Intermediate Hamiltonians for the Gaussian well

In the continuum in three dimensions, H = −∇² + V(r) (ħ = 1, mass ½), with V(r) = −150e^(−r²). Bound the lowest level E with ℓ = 2 and with ℓ = 3, by splitting off a solvable Coulomb Hamiltonian H₀ and projecting the rest on N functions. Errors, in brackets, are relative to the binding energy.

Bounds are rounded outwards (lower ones down, upper ones up), and the Sturmians' κ and Z in the safe direction. Errors come from the printed numbers.

Write H = H₀ + W with W > 0. By Cauchy–Schwarz, W ≥ Σ|i⟩(B⁻¹)ᵢⱼ⟨j| for any N functions, where Bᵢⱼ = ⟨i|1/W|j⟩. Bazley takes H₀'s lowest eigenstates, so the levels are bounded below by those of an N×N matrix, but capped at the first level of H₀ that is left out. Ritz's upper bound uses ⟨i|W|j⟩ in place of B⁻¹. Integrals and eigenvalues are enclosed in interval arithmetic, and errors are measured from the middle of a validated node count's interval. The tables give that matrix's lowest eigenvalue, the cap, and the resulting bounds.

For ℓ = 2, −72.557486 < E < −72.557485, and the next level is between −38.62 and −38.61. The base potential −69/r leaves W = 69/r − 150e^(−r²). H₀'s levels begin −529/4, −4761/64 and −47.61, and its first two reduced radial functions are r³e^(−23r/2) and (1 − 23r/8)r³e^(−69r/8). In the first, ⟨1/W⟩ ≈ 0.01647788, whose inverse 60.6874 replaces ⟨W⟩ ≈ 129.132. For N = 2, with normalized functions, B ≈ [[0.01647788, −0.01888212], [−0.01888212, 0.08758844]] and B⁻¹ ≈ [[80.5976, 17.3751], [17.3751, 15.1627]].
N | matrix's lowest | cap | lower | Ritz | lower, next level
1 | −71.563 | −4761/64 | −74.4 (2.5%) | −3.1 (96%) | −74.4 (93%)
2 | −73.223 | −47.61 | −73.23 (0.93%) | −72.32 (0.33%) | −47.7 (24%)
3 | −72.888 | −529/16 | −72.89 (0.46%) | −72.43 (0.18%) | −41.7 (8.0%)
4 | −72.884 | −4761/196 | −72.89 (0.46%) | −72.43 (0.18%) | −40.7 (5.4%)
6 | −72.874 | −529/36 | −72.88 (0.44%) | −72.44 (0.16%) | −39.7 (2.8%)
The cap sets the lower bound on E at N = 1.

The deeper base −150/r, tuned for N = 6, has the levels −625, −5625/16 and −225. In its lowest state, ⟨1/W⟩ ≈ 0.001107886, whose inverse 902.620 replaces ⟨W⟩ ≈ 1103.30. For N = 2, with normalized functions, B ≈ [[0.0011078858, −0.00043961472], [−0.00043961472, 0.0026211006]] and B⁻¹ ≈ [[966.9749, 162.1824], [162.1824, 408.7206]].
N | matrix's lowest | cap | lower | Ritz | lower, next level
1 | 277.6 | −5625/16 | −352 (385%) | 479 (760%) | −352 (812%)
2 | −16.27 | −225 | −225 (210%) | 13.0 (118%) | −225 (483%)
3 | −67.42 | −625/4 | −156.3 (115%) | −62.8 (13%) | −157 (307%)
4 | −72.5575327 | −5625/49 | −114.8 (58%) | −72.5561 (0.0019%) | −114.8 (197%)
6 | −72.557597 | −625/9 | −72.55760 (0.00016%) | −72.55689 (0.00082%) | −69.5 (80%)
The cap sets the lower bound on E at N = 1, 2, 3 and 4.

Bound Coulomb states are not complete, but the Sturmians Sₙ, which are r³ e^(−κr) times Laguerre polynomials orthonormal in the weight 1/r, are. With a base −Z/r, they make H₀ + κ² diagonal, with entries 2κ(n + 3) − Z for n = 0, 1, …. Projecting W on Sₙ/r then proves E ≥ −κ² if that diagonal plus B⁻¹ is positive, and no omitted entry is negative. Any Z ≥ 65 keeps W positive, and Z is taken about as large as the omitted entries allow. The Ritz column uses its own κ, at which −κ² is its result. For N = 1, κ = 8.63 and Z = 69 give the entries −17.22 and 0.04, and B⁻¹ ≈ 17.7746 lifts the first to 0.55. For N = 2, κ = 8.534 and Z = 85 give the entries −33.796, −16.728 and 0.34. Then B ≈ [[0.026889926, −0.0085412080], [−0.0085412080, 0.032664059]], and the sum [[6.76123, 10.6052], [10.6052, 16.6598]] has determinant 0.17.
N | κ | Z | lower | Sturmian Ritz | time
1 | 8.63 | 69 | −74.5 (2.7%) | −60.2 (17%) | 0.1 s
2 | 8.534 | 85 | −72.83 (0.38%) | −71.87 (0.95%) | 0.2 s
3 | 8.5192 | 102 | −72.577 (0.027%) | −72.09 (0.64%) | 0.4 s
4 | 8.51846 | 119 | −72.5642 (0.0093%) | −72.530 (0.038%) | 0.5 s
6 | 8.51808 | 153 | −72.55769 (0.00028%) | −72.5551 (0.0033%) | 0.8 s
From below, these Sturmians don't beat the best result with six bound states.

For ℓ = 3, −53.055008 < E < −53.055007, and the next level is between −23.10 and −23.09. With the base −69/r, H₀'s levels begin −4761/64, −47.61 and −529/16, and its first two reduced radial functions are r⁴e^(−69r/8) and (1 − 69r/40)r⁴e^(−69r/10). In the first, ⟨1/W⟩ ≈ 0.0631868, whose inverse 15.8261 replaces ⟨W⟩ ≈ 35.7952. For N = 2, with normalized functions, B ≈ [[0.0631868, −0.0275313], [−0.0275313, 0.0686113]] and B⁻¹ ≈ [[19.1793, 7.69599], [7.69599, 17.6630]].
N | matrix's lowest | cap | lower | Ritz | lower, next level
1 | −58.56 | −47.61 | −58.6 (10%) | −38.5 (27%) | −47.7 (107%)
2 | −57.37 | −529/16 | −57.4 (8.2%) | −49.2 (7.3%) | −33.1 (43%)
3 | −56.08 | −4761/196 | −56.1 (5.7%) | −51.2 (3.5%) | −27.8 (20%)
4 | −55.33 | −4761/256 | −55.4 (4.4%) | −51.9 (2.2%) | −27.8 (20%)
6 | −54.62 | −11.9025 | −54.7 (3.1%) | −52.42 (1.2%) | −27.6 (20%)

The deeper base −130/r, tuned for N = 6, has the levels −4225/16, −169 and −4225/36. In its lowest state, ⟨1/W⟩ ≈ 0.00314628, whose inverse 317.836 replaces ⟨W⟩ ≈ 390.151. For N = 2, with normalized functions, B ≈ [[0.00314628, −0.00132628], [−0.00132628, 0.00678724]] and B⁻¹ ≈ [[346.367, 67.6828], [67.6828, 160.561]].
N | matrix's lowest | cap | lower | Ritz | lower, next level
1 | 53.8 | −169 | −169 (219%) | 127 (339%) | −169 (632%)
2 | −44.55 | −4225/36 | −117.4 (121%) | −35.3 (33%) | −117.4 (408%)
3 | −53.05268 | −4225/49 | −86.3 (63%) | −53.040 (0.028%) | −86.3 (274%)
4 | −53.05670 | −4225/64 | −66.1 (25%) | −53.0468 (0.015%) | −66.1 (186%)
6 | −53.05670 | −42.25 | −53.0567 (0.0032%) | −53.0488 (0.012%) | −42.3 (83%)
The cap sets the lower bound on E at N = 1, 2, 3 and 4.

With Sturmians, the entries are 2κ(n + 4) − Z. For N = 1, κ = 7.362 and Z = 73.5 give the entries −14.604 and 0.12, and B⁻¹ ≈ 14.6085 lifts the first to 0.0045. For N = 2, κ = 7.2937 and Z = 87 give the entries −28.6504, −14.063 and 0.5244. Then B ≈ [[0.03424333, −0.005222069], [−0.005222069, 0.02975652]], and the sum [[1.35540, 5.26582], [5.26582, 20.4672]] has determinant 0.012.
N | κ | Z | lower | Sturmian Ritz | time
1 | 7.362 | 73.5 | −54.2 (2.2%) | −49.5 (6.7%) | 70 ms
2 | 7.2937 | 87 | −53.20 (0.27%) | −51.4 (3.1%) | 0.2 s
3 | 7.287 | 102 | −53.101 (0.087%) | −52.89 (0.31%) | 0.5 s
4 | 7.28436 | 116 | −53.0620 (0.013%) | −52.90 (0.29%) | 0.6 s
6 | 7.283934 | 145 | −53.05570 (0.0013%) | −53.0495 (0.010%) | 1.0 s
From below, six Sturmians beat the best result with six bound states.